7 repelling beads joined by 7 springs

Classical beads a to g move in three dimensions. Each of the springs ab, ag, bc, cd, cg, de, ef has the energy r²/2, and each of the 21 pairs of beads adds −ln r, r being their distance. Springs can cross. Enclose the lowest energy E₀.

Bounds are rounded outwards (lower ones down, upper ones up), the best c down, and energies in other dimensions up. Gaps come from the printed bounds.

For any w > 0, −ln r ≥ m(w) − wr²/2 with m = (1 + ln w)/2, and equality at w = 1/r². Giving each pair a weight w leaves Σ m(w) plus a quadratic form in the positions, with the matrix Ω = L − L(w), where L is the springs' graph Laplacian and L(w) that of the weights. So Ω ⪰ 0 proves E₀ ≥ Σ m(w).

Equal weights. The degrees are 2, 2, 3, 2, 2, 1, 2, and det(λ − L) = λ(λ − 2)(λ⁵ − 12λ⁴ + 52λ³ − 98λ² + 74λ − 14). Its lowest nonzero root, 0.2765, must cover the eigenvalue 7w of L(w), so w = 0.0395 and E₀ ≥ −23.44.

Paths. There are 7, 6, 4, 3, 1 pairs at graph distances D = 1, 2, 3, 4, 5. Try w = c/D². By Cauchy–Schwarz a pair's r² is at most D times the sum of r² along a shortest path, so it loads each spring there by c/D, shared equally among such paths. The loads, divided by c, are
cd: 1 + 3/2 + 4/3 + 3/4 + 1/5 = 4.7833
de: 1 + 2/2 + 3/3 + 3/4 + 1/5 = 3.95
bc cg: 1 + 2/2 + (3/2)/3 + (3/2)/4 + (1/2)/5 = 2.975
ef: 1 + 1/2 + 1/3 + 2/4 + 1/5 = 2.5333
ab ag: 1 + 1/2 + (1/2)/3 + (1/2)/4 + (1/2)/5 = 1.8917
Loads up to 1 keep Ω ⪰ 0, so c ≈ 0.2091. The unrounded c gives m ≈ −0.2826, −0.9757, −1.3812, −1.6689, −1.8920 and E₀ ≥ −20.26. Testing Ω directly allows c = 0.2784, for −17.25.

Free weights. E is convex in the Gram matrix of the beads, so its minimum in 6 dimensions is easy to find, and its unrounded distances give the best w, here rounded down.
pairs | D | r | w | m
ab ag | 1 | 1.291 | 0.599 | 0.2438
bc cg | 1 | 1.678 | 0.355 | −0.0178
cd | 1 | 2.377 | 0.177 | −0.3658
de | 1 | 2.032 | 0.242 | −0.2094
ef | 1 | 1.502 | 0.442 | 0.0918
ac | 2 | 2.574 | 0.15 | −0.4486
bd dg | 2 | 3.955 | 0.0639 | −0.8752
bg | 2 | 1.463 | 0.467 | 0.1193
ce | 2 | 4.408 | 0.0514 | −0.9841
df | 2 | 3.534 | 0.08 | −0.7629
ad | 3 | 4.951 | 0.0407 | −1.1008
be eg | 3 | 5.964 | 0.0281 | −1.2860
cf | 3 | 5.911 | 0.0286 | −1.2772
ae | 4 | 6.983 | 0.0205 | −1.4437
bf fg | 4 | 7.457 | 0.0179 | −1.5115
af | 5 | 8.485 | 0.0138 | −1.6415
Ω has the diagonal 0.577, 0.469, 1.883, 1.333, 1.188, 0.4, 0.469, and exact elimination finds only the positive pivots 0.577, 0.190, 0.308, 0.225, 0.1, 0.0005. So E₀ ≥ −14.917. Weights of 14 digits (<0.01 s) give −14.897949, and with the best of 150 descents in 3D,
−14.897949 ≤ E₀ ≤ −14.897948.

Relative to the spring energy, which the virial theorem fixes at 10.5, the gap is 81% with equal weights, 51% with paths, 22% with the best c and under 0.0001% with free weights. The relaxed optimum spans 2 dimensions (numerically), with Σx² = 64.0, 1.07 along its principal axes. In a ground state the form ½ Σ Ω_ij x_i·x_j of the 14-digit weights can't exceed their gap, 1×10⁻⁶. Past its lowest 3, the eigenvalues of that Ω exceed 0.44, so the squared distances from a plane sum to at most 5×10⁻⁶. In 1D the best found is −14.252.